Stark shift of propioloyl bromide at 3 kV/cm

Treat propioloyl bromide (SMILES C#CC(=O)Br) as a rigid rotor with principal axes a, b and c, ignoring nuclear spin. Its calculated dipole (B3LYP/def2-SVPD) is 1.91 D along the a axis and 2.39 D along the b axis. With no angular momentum about the field, a state is a function of the field's direction n = (x, y, z) in the frame (a, b, c). In GHz, with its rounded rotational constants, a coupling of 0.5034 per D·kV/cm and L = −i n×∇ on the unit sphere,

H = 6.11 L_x² + 2.1 L_y² + 1.56 L_z² − 2.88x − 3.61y.

Bound its lowest eigenvalue E, and how well 3 kV/cm orients the dipole. All claims are about this model, not about experiment.

Bounds, including derived ones and any figure marked "at least", are rounded outwards (lower ones down, upper ones up), and the field term's minimum is rounded down. Gaps and percentages come from the printed bounds.

The field term alone gives E ≥ −4.61807. To use the kinetic energy, take Barta's bound E ≥ min Hψ/ψ with ψ = exp(k·n). The linear part of this local energy is (3.66k_x − 2.88)x + (7.67k_y − 3.61)y, when k_z = 0, and the rest is −6.11(n×k)_x² − 2.1(n×k)_y² − 1.56(n×k)_z². Cancelling the linear part, with k ≈ (0.787, 0.471, 0), proves E ≥ −2.66. The better choice k = (0.5, 0.35, 0) has

Hψ/ψ ≈ −1.05x − 0.9255y − 0.1911x² + 0.546xy − 0.39y² − 1.2735z².

Add 1.274(x² + y² + z² − 1), which is zero, and complete the squares:

1.083(x + 0.2521y − 0.4848)² + 0.8152(y − 0.4053)² + 0.000525z² − 1.6624.

Done in exact fractions, this gives E ≥ −1.663.

From above, k = (0.65, 0.43, 0) has |⟨n⟩| = coth 2|k| − 1/(2|k|) = 0.451089, with |k| = 0.779359, and energy (0.451089/0.779359)(1.83·0.65² + 3.835·0.43² − 2.88·0.65 − 3.61·0.43). Hence E ≤ −1.124.

For a convergent ladder, keep the spherical harmonics up to J, and within the rest replace the field term by its minimum, about −4.61807. That lowers H and leaves only shell J + 1 coupled; higher shells lie above 1.56(J + 2)(J + 3) − 4.61807. At J = 0 the coupled levels solve E = −2.88²/[3(−0.958 − E)] − 3.61²/[3(3.052 − E)], the rest of shell 1 lies at 3.592, and the bound is the least of all these.

J | lower | Ritz (upper) | gap/|E| | time
0 | −2.6 | 0 | 229% | 7 ms
1 | −1.159 | −1.079 | 7.1% | 9 ms
2 | −1.13463 | −1.13384 | 0.070% | 8 ms
3 | −1.1345009 | −1.1344978 | 0.00027% | 10 ms
4 | −1.1345006 | −1.1345005 | 8.8×10⁻⁶% | 9 ms

So the exponentials miss E by 47% from below and 0.93% from above, and the ladder passes them at J = 1 and J = 2. Second-order perturbation theory, −(2.88²/3.66 + 3.61²/7.67)/3 = −1.322, is too low by at least 0.18. Harmonic libration about the field, with quanta 3.796 and 6.483, gives half their sum less 4.61807, or 0.521, too high by at least 1.6. Taken alone, the dipole along a gives [−0.66840, −0.66839] and the dipole along b gives [−0.54070, −0.54069]; their sum is too low by at least 0.074.

E is concave in the field, and its slope against the relative field is −√(2.88² + 3.61²)⟨cos⟩, for the angle between dipole and field. At 2.97 and 3.03 kV/cm it is at least −1.11458 and −1.15455, against at most −1.1345 midway. So (−1.11458 + 1.1345)/0.01 ≤ √(2.88² + 3.61²)⟨cos⟩ ≤ (−1.1345 + 1.15455)/0.01, and for propioloyl bromide ⟨cos⟩ lies in [0.4313, 0.4342]. The last Ritz state has ⟨n⟩ = (0.379, 0.251, 0), uncertified, for a dipole along (0.624, 0.782, 0). The next eigenvalue of this H, 3.66 above E without a field, lies in [3.662159, 3.662160] by the last row's matrices, which is 4.79665 to 4.79667 above it.

Gaps and ratios use the printed bounds unless stated. Intermediate decimals and uncertified values are each rounded from full precision. The comparisons with E use the table's best bounds, which are tighter than the worked exponentials'.